A wire network of seven cells at flux 1/2 per square

1 2 · ·
1 1 3 ·
4 5 6 7

Equal digits mark the unit squares of one cell, and thin wires follow the cells' outlines. With f = 1/2 flux quanta per square, bound the lowest eigenvalue λ of (−i d/ds − a)², where a is the vector potential along a wire and junctions are Kirchhoff. In a superconductor, λ sets the Little–Parks shift of Tc.

Bounds are rounded outwards (lower ones down, upper ones up). Percentages come from the printed bounds.

From the picture's lower left corner, the junctions are at A(1, 3), B(2, 2), C(0, 1), D(1, 1), E(2, 1), F(3, 1), G(1, 0), H(2, 0), I(3, 0). A ring of length P whose flux is δ from an integer costs at least (2πδ/P)². Share out each wire's kinetic energy among rings:

cells enclosed | wires | P | flux | level | share | share×level ≥
1 | AB′ AC BE CD DE | 8 | 3/2 | π²/64 | 3/4 | 0.115
2 | AB AB′ | 4 | 1/2 | π²/16 | 1/4 | 0.154
3 | BE BF EF | 4 | 1/2 | π²/16 | 1/4 | 0.154
4 | CD CG DG | 4 | 1/2 | π²/16 | 1/4 | 0.154
5 | DE DG EH GH | 4 | 1/2 | π²/16 | 1/4 | 0.154
6 | EF EH FI HI | 4 | 1/2 | π²/16 | 1/4 | 0.154
7 | FI FI′ | 4 | 1/2 | π²/16 | 1/4 | 0.154
1, 2, 3, 4, 5 | AB AC BF CG EF EH GH | 12 | 7/2 | π²/144 | 1/4 | 0.017

No wire's shares may exceed 1 in all, and each wire collects share×level from every ring through it. The phase θ is for later.

wire | cells beside it | ℓ | θ = 2πf∫x dy | share used | cost per probability
AB | 2 | 2 | −2π | 1/2 | 0.154 + 0.017 = 0.171
AB′ | 1, 2 | 2 | −π | 1 | 0.115 + 0.154 = 0.269
AC | 1 | 3 | 0 | 1 | 0.115 + 0.017 = 0.132
BE | 1, 3 | 1 | −2π | 1 | 0.115 + 0.154 = 0.269
BF | 3 | 2 | −3π | 1/2 | 0.154 + 0.017 = 0.171
CD | 1, 4 | 1 | 0 | 1 | 0.115 + 0.154 = 0.269
CG | 4 | 2 | 0 | 1/2 | 0.154 + 0.017 = 0.171
DE | 1, 5 | 1 | 0 | 1 | 0.115 + 0.154 = 0.269
DG | 4, 5 | 1 | −π | 1/2 | 0.154 + 0.154 = 0.308
EF | 3, 6 | 1 | 0 | 3/4 | 0.154 + 0.154 + 0.017 = 0.325
EH | 5, 6 | 1 | −2π | 3/4 | 0.154 + 0.154 + 0.017 = 0.325
FI | 6, 7 | 1 | −3π | 1/2 | 0.154 + 0.154 = 0.308
FI′ | 7 | 3 | −4π | 1/4 | 0.154
GH | 5 | 1 | 0 | 1/2 | 0.154 + 0.017 = 0.171
HI | 6 | 1 | 0 | 1/4 | 0.154

The cheapest wire bounds the whole, so λ ≥ 0.132, set by AC. From above, London's trial state has constant modulus. If its phase winds (2, 0, 0, 1, 0, 1, 0) times around the cells, its loop currents 2πj obey Kirchhoff's equations, with lengths as resistances and winding − flux as the source:

8j₁ − 2j₂ − j₃ − j₄ − j₅ = 2 − 3/2
−2j₁ + 4j₂ = −1/2
−j₁ + 4j₃ − j₆ = −1/2
−j₁ + 4j₄ − j₅ = 1 − 1/2
−j₁ − j₄ + 4j₅ − j₆ = −1/2
−j₃ − j₅ + 4j₆ − j₇ = 1 − 1/2
−j₆ + 4j₇ = −1/2

Thus j ≈ (0.02544, −0.11228, −0.10590, 0.11188, −0.07793, 0.05098, −0.11225), and Σj×(right side) ≈ 0.2983. Times 4π², over the total length 23, this gives λ ≤ 0.5121. The windings (2, 0, 1, 0, 1, 0, 1) give the next-lowest value, 0.5402.

Solving on each wire gives an exact count. The levels below k² number Σ⌊kℓ/π⌋ plus the negative pivots of the Hermitian matrix with diagonal Σ cot kℓ and off-diagonals −Σexp(iθ)/sin kℓ.

Here every kℓ is below π, so only the pivots count.

k | pivots, A to I | count
0.5495 | 0.943, 3.16, 0.998, 1.22, 2.38, 2.66, 2.39, 0.797, 0.012 | 0
0.5496 | 0.942, 3.16, 0.996, 1.22, 2.36, 2.65, 2.38, 0.750, −0.147 | 1

The count gives 0.30195 ≤ λ ≤ 0.30207. The rings reach 44% of that upper bound, and London's exceeds it by 70%.

The three methods at this and other fields:

flux f | rings' bound, best shares | λ | London's bound | windings
1/12 | 0.0357 | 0.0683 to 0.0684 | 0.0743 | (0, 0, 0, 0, 0, 0, 0)
1/6 | 0.0657 | 0.121 to 0.122 | 0.130 | (1, 0, 0, 0, 0, 0, 0)
1/4 | 0.0823 | 0.178 to 0.179 | 0.274 | (1, 0, 0, 0, 0, 0, 0)
1/3 | 0.0609 | 0.251 to 0.252 | 0.397 | (1, 0, 0, 0, 0, 1, 0)
5/12 | 0.0880 | 0.295 to 0.296 | 0.464 | (2, 0, 0, 0, 0, 1, 0)
1/2 | 0.137 | 0.30195 to 0.30207 | 0.513 | (2, 0, 0, 1, 0, 1, 0)